A ±J spin glass on the checkerboard lattice, repeating every 18 sites

The infinite checkerboard lattice consists of the integer points (x, y) with x + y odd, with metric R² = x² + y². Only symmetries that also keep the grid of points with x and y both even count. Spins σ = ±1 have H = −Σ J σσ′, with bonds on the pairs at R² = 2 and those at 4 with a grid point at their midpoint. The couplings have periods (6,0) and (0,6). A cell's sites are a (1,0), b (3,0), c (5,0), d (0,1), e (2,1), f (4,1), g (1,2), h (3,2), i (5,2), j (0,3), k (2,3), l (4,3), m (1,4), n (3,4), o (5,4), p (0,5), q (2,5), r (4,5). Two letters name a bond, which may cross into the next cell. Unless listed, J = 1.

Sample 1: J = −1 on ae, bq, br, cd, cp, cr, di, dj, fh, fl, fr, hi, hk, jo, lr, mp, nr, or.
Sample 2: J = −1 on bc, be, bq, dg, eg, ek, gj, hi, ij, jo, km, ln, mo, nr, or.
Sample 3: J = −1 on ab, ac, ad, ae, ap, be, br, fl, hk, il, ln, mp, nq, nr, op.
Sample 4: J = −1 on bc, be, br, cd, eh, fr, gh, gi, hi, jm, jp, lo, nq, nr, or.

Bound each sample's ground-state energy per cell, E₀, over all configurations of the infinite lattice.

Per cell, E = −S + 2W, where S is the sum of the strengths |J|, and W is that sum over the broken (positive) terms. A loop with a negative product of J is frustrated: it must break a bond. If such loops are weighted so that those through each term add to at most its strength, their total weight is at most W. Those tried here repeat no letter, and loops must close in the infinite lattice.

Sample 1 has S = 54. Its shortest candidates have 3 terms (abe, abq, acd, acp, aeq, beq, dgi, dgj, ehk, fil, ghk, hil, jmo, jmp, jop, mop), and the best weights give W ≥ 8. Breaking ac, ae, bq, dg, hk, il, jp, mo in every cell would pay for these, but gives apmq no break. Allowing up to 4, 5 terms (31, 69 candidates) gives 9, 10.
The certificate puts weight 1 on aeq, acd, dgi, ehk, fil, jmp, bqnr, cpor, beghf, gjomk. So E₀ ≥ −54 + 2·10 = −34.
Setting σ = −1 only on a, b, c, d, f, i, r, and reversing all spins with each step of (6,0) or (0,6), breaks ac, be, bq, dg, eq, hk, il, mo, mp, op, so W = 10 and E₀ = −34. The shortest loops proved 80% of W. A ground state can break terms with spare strength only at zero density, and here these are ab, ap, bc, cf, dj, dp, fr, hi, hl, ij, kn, kq, ln, lo, lr, mn, mq, no.

Sample 2 has S = 54. Its shortest candidates have 3 terms (abe, abq, bcf, bcr, dgi, dij, egh, ehk, fhi, hil, jop, kmn, kmq, lno, lor, mop), and the best weights give W ≥ 8. Breaking ab, bc, di, eh, hi, km, lo, op in every cell would pay for these, but gives hknl no break. Allowing up to 4, 5 terms (35, 65 candidates) gives 9, 10.
The certificate puts weight 1 on abe, bcr, dgi, egh, fhi, kmn, lno, mop, gjmqk, ijorl. So E₀ ≥ −54 + 2·10 = −34.
Setting σ = −1 only on b, c, f, g, h, i, k, l, r, and reversing all spins with each step of (6,0), breaks ab, bc, eh, gi, hi, ij, kn, kq, lo, op, so W = 10 and E₀ = −34. The shortest loops proved 80% of W. Strength is spare on ac, ad, ap, aq, bf, bq, cd, cf, cp, dj, dp, ek, eq, fl, fr, hk, hl, jp, nq, nr.

Sample 3 has S = 54. Its shortest candidates have 3 terms (abe, abq, aeq, bcr, beq, bfr, ehk, fhl, ghk, hil, jmp, jop, knq, lno, mnq, nor), and the best weights give W ≥ 8. Breaking ab, br, eq, hk, hl, jp, no, nq in every cell would pay for these, but gives behf no break. Allowing up to 4, 5 terms (32, 60 candidates) gives 9, 10.
The certificate puts weight 1 on aeq, bcr, ghk, knq, nor, behf, fihl, ijol, jmop, abqmp. So E₀ ≥ −54 + 2·10 = −34.
Setting σ = +1 only on a, l, p, q, r, and reversing all spins with each step of (0,6), breaks aq, be, br, hk, hl, jp, kq, lo, mq, or, so W = 10 and E₀ = −34. The shortest loops proved 80% of W. Strength is spare on ac, ad, cd, cf, cp, dg, di, dj, dp, eg, ek, fr, gi, gj, km, ln, lr, mn.

Sample 4 has S = 54. Its shortest candidates have 3 terms (abe, acd, bcf, beq, cdp, cfr, dgi, ehk, fhi, ghk, gij, hil, jmo, jop, knq, lno, lnr, mnq), and the best weights give W ≥ 9. Breaking be, cd, cf, gi, hi, hk, jo, ln, nq in every cell would pay for these, but gives cpor no break. Allowing up to 4, 5 terms (41, 75 candidates) gives 11, 12.
The certificate puts weight 1 on abe, acd, cfr, dgi, hil, jmo, lno, mnq, eghk, bfheq, bcpor, gjpmk. So E₀ ≥ −54 + 2·12 = −30.
Setting σ = −1 only on c, h, k, m, n, o, p, q, and reversing all spins with each step of (0,6), breaks ac, be, cf, cp, ek, fh, gi, gk, hl, jo, ln, nq, so W = 12 and E₀ = −30. The shortest loops proved 75% of W. Strength is spare on ap, aq, dj, dp, fi, fl, ij, kn, kq, lr, nr.

All this took 0.4 s, with the cell's loops already listed.